A moment hierarchy for spins 1 on a 20-site fragment of the triangular lattice

All 20 sites have spin s = 1. H = Σ J Sᵢ·Sⱼ over 33 bonds:
J = 1 on the path 5–6–…–9, the path 12–13–…–16, 1–2, 1–5, 2–5, 2–6, 3–4, 3–8, 3–9, 4–9, 6–10, 7–10, 7–11, 8–11, 10–11, 10–13, 10–14, 11–14, 11–15, 12–17, 12–18, 13–18, 15–19, 16–19, 16–20, 17–18, 19–20
It has 3.5×10⁹ states and 64 site symmetries. Enclose its ground-state energy E₀.

Bounds are rounded outwards (lower ones down, upper ones up). Gaps and percentages come from the printed bounds.

Luttinger–Tisza. As a matrix, J + diag(μ) ⪰ 0 for μ = 2 on {1,4,17,20}, 1.01 on {2,3,5,9,12,16,18,19}, 3.26 on {6,8,13,15}, 1.68 on {7,14} and 2.59 on {10,11}. Then H + ½Σ μSᵢ² is a sum of squares, and E₀ ≥ −½Σ μ s(s+1) = −½(4×2×2 + 8×1.01×2 + 4×3.26×2 + 2×1.68×2 + 2×2.59×2) ≥ −37.660. With s² instead, unentangled states have ⟨H⟩ ≥ −18.830.

Or split H into solvable pieces and their symmetry images, and add up the minima. S(A) sums the spins on the sites A:
  0.5 S₆·S(2,5,7) ≥ −0.5×1×(3 + 1) = −2; likewise S₈·S(3,7,9), S₁₃·S(12,14,18) and S₁₅·S(14,16,19)
  0.5 S₆·S(2,5,10) ≥ −0.5×1×(3 + 1) = −2; likewise S₈·S(3,9,11), S₁₃·S(10,12,18) and S₁₅·S(11,16,19)
  0.5 S(1,2,5)² ≥ 0; likewise S(3,4,9)², S(12,17,18)² and S(16,19,20)²
  0.25 S(6,7,10)² ≥ 0; likewise S(7,8,11)², S(10,13,14)² and S(11,14,15)²
  0.25 S(7,10,11)² ≥ 0; likewise S(10,11,14)²
Pairs in several pieces get their full J: 2×0.5 = 1 on 2–6, 6–7, 6–10, 7–10, 10–11 (and pairs equivalent by symmetry). Subtract the squares' s(s+1) terms, 10.5×2 = 21. So E₀ ≥ −4×2 − 4×2 − 21 = −37. Luttinger–Tisza's optimum would make 0.5 S₆·S(2,5,7) ≈ −2.63, below its minimum.

From above, couple spins of sizes a and b to c (a ⊗ b → c), step by step. In a coupled state Sᵢ acts as gᵢS(A) (projection theorem), with g = 1 at first. Joining A to B adds the energy K times the product S(A)·S(B), where K = Σ J gᵢgⱼ over the bonds between them:
  Align S(1,6) to 2: g = 1/2.
  Align S(2,5) to 2: g = 1/2, inner bonds 1×1 = 1.
  Align S(3,9) to 2: g = 1/2, inner bonds 1×1 = 1.
  Align S(4,8) to 2: g = 1/2.
  Align S(7,14) to 2: g = 1/2.
  Align S(10,11) to 2: g = 1/2, inner bonds 1×1 = 1.
  Align S(12,18) to 2: g = 1/2, inner bonds 1×1 = 1.
  Align S(13,17) to 2: g = 1/2.
  Align S(16,19) to 2: g = 1/2, inner bonds 1×1 = 1.
  S₁₅ with S(16,19), 1 ⊗ 2 → 1: product (2 − 2 − 6)/2 = −3, K = 2×1×(1/2) = 1, energy −3; g scales by (2 − 3)/2 = −1/2 and 3/2.
  S(15,16,19) with S₂₀, 1 ⊗ 1 → 0: product (0 − 2 − 2)/2 = −2, K = 2×1×(3/4) = 1.5, energy −3.
  S(12,18) with S(13,17), 2 ⊗ 2 → 0: product (0 − 6 − 6)/2 = −6, K = 4×1×(1/2)×(1/2) = 1, energy −6.
  S(7,14) with S(10,11), 2 ⊗ 2 → 0: product (0 − 6 − 6)/2 = −6, K = 4×1×(1/2)×(1/2) = 1, energy −6.
  S(1,6) with S(2,5), 2 ⊗ 2 → 0: product (0 − 6 − 6)/2 = −6, K = 4×1×(1/2)×(1/2) = 1, energy −6.
  S(3,9) with S(4,8), 2 ⊗ 2 → 0: product (0 − 6 − 6)/2 = −6, K = 4×1×(1/2)×(1/2) = 1, energy −6.
So E₀ ≤ 5×1 − 2×3 − 4×6 = −25, with S = 0.

Matrix-product states of spin 1 keeping 10, 30, 100 and 300 multiplets (10 s) certify E₀ ≤ −26.644, −26.843, −26.855 and −26.855. From below, minimize ⟨H⟩ over moments that obey ⟨O†O⟩ ≥ 0 for O in a growing span of operators, and two commutator conditions that any ground state meets. Quadratics are Sᵢ·Sⱼ, Sᵢ×Sⱼ and the symmetric traceless tensors SᵢᵃSⱼᵇ (also with i = j). Gaps are relative to the best trial energy, −26.855:
  the identity and the 20 spins, which is Luttinger–Tisza with the best μ (37 moments, <0.1 s): E₀ ≥ −37.560, gap 40%
  + quadratics on the 33 bonds (354 moments, 0.1 s): E₀ ≥ −28.175, gap 4.9%
  + quadratics on 66 pairs within distance 2 (837 moments, 0.5 s): E₀ ≥ −27.828, gap 3.6%
  + quadratics on all 190 pairs (2168 moments, 7 s): E₀ ≥ −27.694, gap 3.1%
  + ⟨[H, Sᵢ·Sⱼ×Sₖ]⟩ = 0 (2168 moments, 9 s): E₀ ≥ −27.631, gap 2.9%
  + ⟨[O†, [H, O]]⟩ ≥ 0 (2168 moments, 23 s): E₀ ≥ −27.566, gap 2.6%
  + Sᵢ(Sⱼ·Sₖ) and Sᵢ·Sⱼ×Sₖ on connected sites (4960 moments, 54 s): E₀ ≥ −27.057, gap 0.75%
So −1.3529 ≤ E₀/20 ≤ −1.3427. Entanglement gains at least −18.83 + 26.855 = 8.025, and the enclosure's width, 0.202, is 2.5% of that.

The quadratics gain 9.866 in reaching −27.694. That bound falls to −28.565 (9% of the gain lost) without Sᵢ·Sⱼ, falls to −32.456 (48% of the gain lost) without Sᵢ×Sⱼ and falls to −27.709 (under 1% of the gain lost) without the tensors.

Uncertified mean ⟨Sᵢ·Sⱼ⟩ in the last relaxation (trial state in brackets), for 45 of the 190 pairs:
  distance 1: −1.479 (−1.485) on 8 pairs like 1–2, 0.974 (1.000) on 4 pairs like 2–5, −1.332 (−1.344) on 8 pairs like 2–6, −0.760 (−0.723) on 4 pairs like 6–7, −0.564 (−0.536) on 4 pairs like 6–10, −0.553 (−0.572) on 4 pairs like 7–10, −0.956 (−0.902) on 10–11
  distance 2: 0.943 (0.948) on 4 pairs like 1–6
  distance 3: −0.457 (−0.440) on 4 pairs like 1–7
  distance 4: −0.014 (−0.040) on 4 pairs like 1–8
The pieces' gap of 38% arises as the trial state's unrounded correlations give 0.5 S₆·S(2,5,7) ≈ −1.71 against −2, 0.5 S₆·S(2,5,10) ≈ −1.61 against −2, 0.5 S(1,2,5)² ≈ 1.0 against 0, 0.25 S(6,7,10)² ≈ 0.58 against 0 and 0.25 S(7,10,11)² ≈ 0.48 against 0.

With ⟨H⟩ at most the trial energy, quadratics and commutators certify that in any ground state ⟨Sᵢ·Sⱼ⟩, averaged over the 4 pairs like 2–5, is in [−0.463, 1], which leaves its sign open. Likewise S(S+1) ≤ 9.8, so the total spin is at most 2.